Casimir inequalities for the spin-½ Heisenberg chain with pendant triangles

Each cell n ∈ ℤ has spins aₙ, bₙ and cₙ of length ½ (ħ = 1), and

H = Σₙ [2 aₙ·aₙ₊₁ + aₙ·bₙ + aₙ·cₙ + 4 bₙ·cₙ].

Bound the ground-state energy per cell, e, in exact rationals by adding angular momenta.

Bounds are rounded outwards (lower ones down, upper ones up). The gap and percentages come from the printed bounds.

Averaged over n, let x = ⟨aₙ·aₙ₊₁⟩, y = ⟨aₙ·bₙ + aₙ·cₙ⟩/2 and z = ⟨bₙ·cₙ⟩, so that e = 2x + 2y + 4z. A block here is two groups of spins, with one coupling inside each and one between them. The pairs in a group of total length A add up to [A(A + 1) − Σs(s + 1)]/2, and groups of lengths A ≥ B have a scalar product in [−B(A + 1), AB]. A block's lowest level, averaged over its images under the lattice's symmetries, is a linear inequality on the means, and a linear program combines these.

Single bonds give x ≥ −3/4, y ≥ −3/4 and z ≥ −3/4, so e ≥ −3/2 − 3/2 − 3 = −6.

Blocks of three spins:
- a₂·(a₁ + a₃) ≥ −½×(1 + 1), so x ≥ −1/2 (the last optimum had −3/4).
- (a₁ + b₁ + c₁)² ≥ 3/4 (spin ½ or more) puts its three pairs' sum at or above (3/4 − 3×3/4)/2, so 2y + z ≥ −3/4 (was −9/4).
Then e = 2x + (2y + z) + 3z ≥ −1 − 3/4 − 9/4 = −4. An optimal point is x = −1/2, y = 0, z = −3/4. Such blocks of four, five or six gain nothing in x, y and z alone.

All two-group blocks of up to six among seven consecutive spins (ordered a₁, b₁, c₁, a₂, …), with 10 unknowns, stay at −4.

From above, take products of blocks in which two groups at full length are coupled to their least total spin. The projection theorem gives the moments, and a bond between blocks has their product. Periods of 1, 2 and 3 cells were searched.
- Single spins, repeated every two cells: point a₁, c₁, b₂ up and b₁, a₂, c₂ down. Then x = −1/4, y = (−2×1/4 + 2×1/4)/4 = 0 and z = −1/4, so e ≤ −3/2 = −1.5.
- Pairs, repeated every two cells: couple a₁ with a₂ to a singlet, so that ⟨a₁·a₂⟩ = −3/4; likewise b₁ with c₁; likewise b₂ with c₂. Then x = (−3/4 + 0)/2 = −3/8, y = 0 and z = −3/4, so e ≤ −15/4 = −3.75.
- Up to five spins: nothing lower was found.

Numerically, locally translation-invariant density matrices on 11 spins certify e ≥ −4.00001 (0.7 s for the best cluster tried), and a matrix-product state of bond dimension 32 certifies e ≤ −3.886 (2 s). The gap between the rational bounds −4 and −15/4 is 0.250, about 6.4% of |e| ≈ 3.886.

The matrix-product state has x = −0.443, y = 0.000 and z = −0.750 (uncertified). Its excess over −4, which includes its own error, is the sum of each inequality's slack times its multiplier:

inequality | slack | multiplier | product
x ≥ −1/2 | 0.057 | 2 | 0.114
2y + z ≥ −3/4 | 0.000 | 1 | 0.000
z ≥ −3/4 | 0.000 | 3 | 0.000

These products, from the rounded means, add up to 0.114.

With coupling J on the z bonds, e = 2x + 2y + Jz. Other blocks then matter too:
- a₂·(a₁ + b₂ + c₂ + a₃) ≥ −½×(2 + 1), so x + y ≥ −3/4.
- a₂·(a₁ + b₂ + a₃) ≥ −½×(3/2 + 1), so 2x + y ≥ −5/4.

J | optimal x, y, z | e ≥
0 to 1 | −1/2, −1/4, −1/4 | −3/2 − (1/4)J
1 to 8 | −1/2, 0, −3/4 | −1 − (3/4)J